Barta bounds for the 1sσ level of NeH¹⁰⁺ at R = 0.15

An electron in ℝ³ has H = −½Δ − 10/r_A − 1/r_B in atomic units, with A and B fixed 0.15 apart. With ξ = (r_A+r_B)/0.15 and η = (r_B−r_A)/0.15, 1sσ is f(ξ)g(η), where f has no node and g has no node. We enclose its energy E without any integral.

Bounds are rounded outwards (lower ones down, upper ones up). Gaps come from the printed bounds.

The atomic ψ = exp(−10r_A) has Hψ/ψ = −50 − 1/r_B, which has no floor. With both cusps, exp(−10r_A − r_B) has Hψ/ψ = −101/2 − 10cos θ, where AB subtends θ at the electron, so −121/2 ≤ E ≤ −81/2.

For E = −(800/9)p², 2r_Ar_B(H−E) acts on fg as the sum of
X = −(ξ²−1)∂² − 2ξ∂ + p²(ξ²−1) − 1.65ξ and Y = −(1−η²)∂² + 2η∂ + p²(1−η²) − 1.35η.
X's lowest eigenvalue α and Y's lowest β grow with p and cancel at 1sσ, so α + β ≥ 0 at some p proves E ≥ −(800/9)p². By Barta's inequality they lie within the ranges of Xf/f and Yg/g for positive trial functions.

From below, take p = 0.7968, t = (ξ−1)/(ξ+1) in [0,1), and f = (ξ+1)^(0.0354) e^(−0.7968ξ)h(t). Then Xf/f has the term (1.5936×1.0354 − 1.65)ξ ≥ 0.00001344, and the rest is −0.09181 − 0.00125t − [t(1−t)²h″ + (1 − 5.1164t + 0.9292t²)h′]/h. Put h = exp(∫v dt) with v = 0.0003. That makes the rest
−0.09211 + 0.00028t − 0.00028t² − (9×10⁻⁸)t³,
whose turning and end values are −0.09211 at t = 0, −0.09204 at 0.51 and −0.09211 at 1. Adding the ξ term's 0.00001344, α ≥ −0.0921.
Put g = exp(∫v dη) with v = 0.6801 + 0.0516η. Then Yg/g = 0.63489 − 1.35η − 0.63489η² − (1−η²)(0.51414 + 0.07019η + 0.00266η²) + 2η(0.6801 + 0.0516η)
= 0.12075 − 0.05999η − 0.02022η² + 0.07019η³ + 0.00266η⁴,
whose turning and end values are 0.09300 at η = −1, 0.13737 at −0.45, 0.09291 at 0.63 and 0.11340 at 1. So β ≥ 0.0929, α + β ≥ 0.0008, and E ≥ −(800/9)(0.7968)² ≥ −56.44. Here and below, coefficients are shown rounded, but each step and value uses the exact ones.

From above, take p = 0.791, and f = (ξ+1)^(0.042) e^(−0.791ξ). Then Xf/f has the term (1.582×1.042 − 1.65)ξ ≤ −0.001556, and the rest is −0.1084 − 0.0018t, which runs from −0.1084 at t = 0 to −0.1102 at 1. Adding the ξ term's −0.001556, α ≤ −0.110.
Put g = exp(∫v dη) with v = 0.701 + 0.028η. Then Yg/g = 0.6257 − 1.35η − 0.6257η² − (1−η²)(0.5194 + 0.0393η + 0.0008η²) + 2η(0.701 + 0.028η)
= 0.1063 + 0.0127η − 0.0511η² + 0.0393η³ + 0.0008η⁴,
whose turning and end values are 0.0040 at η = −1, 0.1072 at 0.15, 0.1038 at 0.70 and 0.1080 at 1. So β ≤ 0.108, α + β ≤ −0.002, and E ≤ −(800/9)(0.791)² ≤ −55.61.

At p = 0.7968, α's floor −0.0921 becomes −0.0931 without the coefficient 0.0003. At p = 0.7968, β's floor 0.0929 becomes −1.25 without the coefficient 0.6801 and −0.02 without the coefficient 0.0516. Without (ξ+1)^(0.0354), Xf/f would fall like −0.0564ξ and give no bound.

Tuning p and the polynomials in the two exponents, of the listed degrees in t and η, gives these bounds on E. It starts from a fit to the finite-difference results below. The slack is how far the floors lie under α and β at the true p.
degrees | lower | upper | gap/(−E) | slack under α, β | time
0, 0 | −170 | −21 | 266% | 0.001, 1 | 4 ms
0, 1 | −60.6 | −55.1 | 9.8% | 0.001, 0.1 | 30 ms
1, 2 | −56.41 | −55.74 | 1.2% | 5×10⁻⁵, 0.01 | 80 ms
1, 3 | −56.03 | −55.92 | 0.20% | 5×10⁻⁵, 0.002 | 70 ms
2, 4 | −55.9617 | −55.9518 | 0.018% | 2×10⁻⁶, 0.0002 | 70 ms
3, 6 | −55.956352 | −55.956275 | 0.00014% | <10⁻⁶, <10⁻⁶ | 0.1 s

Finite differences, uncertified, give E ≈ −55.9563 and α = −β ≈ −0.1033. At degree 2, the best Yg/g touches its floor at −1.00 (weight 0.16) and 0.62 (weight 0.84), the weights being the Lagrange multipliers of the search for the highest floor. As a distribution these have ⟨η⟩ = 0.36 and ⟨η²⟩ = 0.48, against the true 0.41 and 0.41.